Ground-state bootstrap of coupled anharmonic modes

On the whole of ℝ², with ħ = 1, H = ½(p_x² + p_y²) + V and
  V = 0.5x⁴ + 2y² + 0.5y⁴ − 0.25xy² − 0.25y³.
Bound the ground energy E₀ on both sides.

Bounds, including derived ones, are rounded outwards (lower ones down, upper ones up). Widths, growth factors and percentages come from the printed numbers, and keep two significant digits.

The partial derivatives of V are
  V_x = 2x³ − 0.25y²
  V_y = 2y³ − 0.5xy − 0.75y² + 4y
Stationarity, ⟨[H, O]⟩ = 0, gives
  O = xp_x: ⟨p_x²⟩ = 2⟨x⁴⟩ − 0.25⟨xy²⟩
  O = yp_y: ⟨p_y²⟩ = 2⟨y⁴⟩ − 0.5⟨xy²⟩ − 0.75⟨y³⟩ + 4⟨y²⟩
  O = p_x: 2⟨x³⟩ − 0.25⟨y²⟩ = 0
  O = p_y: 2⟨y³⟩ − 0.5⟨xy⟩ − 0.75⟨y²⟩ + 4⟨y⟩ = 0
So E₀ = ⟨ε⟩, with ε = 1.5x⁴ + 1.5y⁴ − 0.625xy² − 0.625y³ + 4y².

Every state has ⟨O†O⟩ ≥ 0, and the ground state also has ⟨O†[H, O]⟩ ≥ 0, as O cannot lower its energy. For O = ∂_x + W, with a polynomial W, these are ⟨P⟩ ≥ 0 and ⟨N⟩ ≥ 0, where
  P = xV_x + W² − W_x, N = ½V_xx − 2WV_x + 0.5|∇W|², and likewise in the other variables.

From below:
  O = ∂_x + 0.02 + x + 0.01y + 0.04x² − 0.25y²: P₁ = 2.0016x⁴ − 0.02x²y² + 0.0625y⁴ + 0.08x³ + 0.0008x²y − 0.75xy² − 0.005y³ + 1.0016x² + 0.02xy − 0.0099y² − 0.04x + 0.0004y − 0.9996
  O = ∂_y − 0.05 − 0.01x + 2.1y − 0.09y²: P₂ = 2.0081y⁴ − 0.4982xy² − 1.128y³ + 0.0001x² − 0.042xy + 8.419y² + 0.001x − 0.03y − 2.0975
  ε − 0.5P₁ − 0.5P₂ = 0.4992x⁴ + 0.01x²y² + 0.4647y⁴ − 0.04x³ − 0.0004x²y − 0.0009xy² − 0.0585y³ − 0.50085x² + 0.011xy − 0.20455y² + 0.0195x + 0.0148y + 1.54855
This equals 1.39 + vᵀGv, where the positive pivots of G's Gaussian elimination show that it is a sum of squares:
  v = (y², x², y, x, 1), G = [0.4647, 0.005, −0.02925, −0.00045, −0.11; 0.005, 0.4992, −0.0002, −0.02, −0.254; −0.02925, −0.0002, 0.01545, 0.0055, 0.0074; −0.00045, −0.02, 0.0055, 0.00715, 0.00975; −0.11, −0.254, 0.0074, 0.00975, 0.15855], pivots ≈ 0.46, 0.50, 0.014, 0.0041, 0.0043
Hence E₀ ≥ 1.39.

From above:
  O = ∂_x + 2.1x: N₃ = −8.4x⁴ + 1.05xy² + 3x² + 2.205
  O = ∂_y + 2.4y: N₄ = −9.6y⁴ + 2.4xy² + 3.6y³ − 16.2y² − 0.25x − 0.75y + 4.88
  −ε − 0.24N₃ − 0.23N₄ − 0.01V_x − 0.03V_y = 0.516x⁴ + 0.708y⁴ − 0.02x³ − 0.179xy² − 0.263y³ − 0.72x² + 0.015xy − 0.249y² + 0.0575x + 0.0525y − 1.6516
This equals −1.96 + vᵀGv:
  v = (y², x², y, x, 1), G = [0.708, 0, −0.1315, −0.0895, −0.15; 0, 0.516, 0, −0.01, −0.37; −0.1315, 0, 0.051, 0.0075, 0.02625; −0.0895, −0.01, 0.0075, 0.02, 0.02875; −0.15, −0.37, 0.02625, 0.02875, 0.3084], pivots ≈ 0.71, 0.52, 0.027, 0.0054, 0.010
Hence E₀ ≤ 1.96.

Give weight 1 to x and y and weight 2 to each momentum. Both conditions, for all O up to a total weight, and stationarity, for products of two such O, form a semidefinite program in the moments. Its least and greatest ⟨H⟩ bound E₀, and its duals are checked exactly. The width between the bounds is relative to the zero-point energy, E₀ − min V ≈ 1.61.

constraints | free moments | lower | upper | width | seconds
⟨V⟩ with position moments only | 14 | −0.0001 | none | — | 0.02
weight 2, without ⟨O†[H, O]⟩ ≥ 0 | 11 | 1.40 | none | — | 0.02
weight 2 (8 operators) | 17 | 1.40 | 1.93 | 0.33 | 0.02
weight 3 (16 operators) | 35 | 1.6039 | 1.626 | 0.014 | 0.09
weight 4 (30 operators) | 52 | 1.6056493 | 1.605996 | 2.2×10⁻⁴ | 0.4
weight 5 (50 operators) | 85 | 1.60565672 | 1.60565720 | 3.0×10⁻⁷ | 2

Trial states give E₀ ≤ 1.60600 (Hartree product) and E₀ ≤ 1.60565674 (44 oscillator states a variable). The bootstrap's upper bound passes the first at weight 4.

With constraints left out at weight 4, each bound's distance from the opposite end of the best interval, [1.60565672, 1.60565674], grows by the factor in brackets:

restriction | lower | upper
momenta appear in no product | 1.6011 (×610) | 1.93 (×960)
no product of two momenta | 1.605593 (×8.6) | 1.60601 (×1.0)
⟨O†O⟩ only without momenta | 1.43 (×24000) | 1.653 (×140)
⟨O†O⟩ only to weight 3 | 1.6040 (×220) | 1.6122 (×19)
no O of weight 4 acts on x | 1.6040 (×220) | 1.624 (×54)

The same constraints bound other means. The further columns are uncertified.

mean of | certified at weight 4 | a loose optimum at weight 2, without ⟨O†[H, O]⟩ ≥ 0 | Hartree product state
x | [0.02878, 0.02936] | 0.020 | 0.029
y | [0.03018, 0.03020] | 0.033 | 0.030
x² | [0.3618, 0.3629] | 0.50 | 0.36
y² | [0.22034, 0.22037] | 0.24 | 0.22
xy | [0.001705, 0.001734] | 0.0019 | 0.00087
x⁴ | [0.35479, 0.35503] | 0.25 | 0.35
p_x² | [0.70730, 0.70777] | 0.50 | 0.71

The covariance of x and y is in [0.000818, 0.000866], so they are correlated. The variance of x is at least 0.36, so the dipole sum rule makes its polarizability at least 4 × 0.36² ≥ 0.518. A Gaussian with variances 0.35 and 0.22, centred at (0.03, 0.03), gives E₀ ≤ 1.6185, above the best upper bound by 0.80% of the zero-point energy.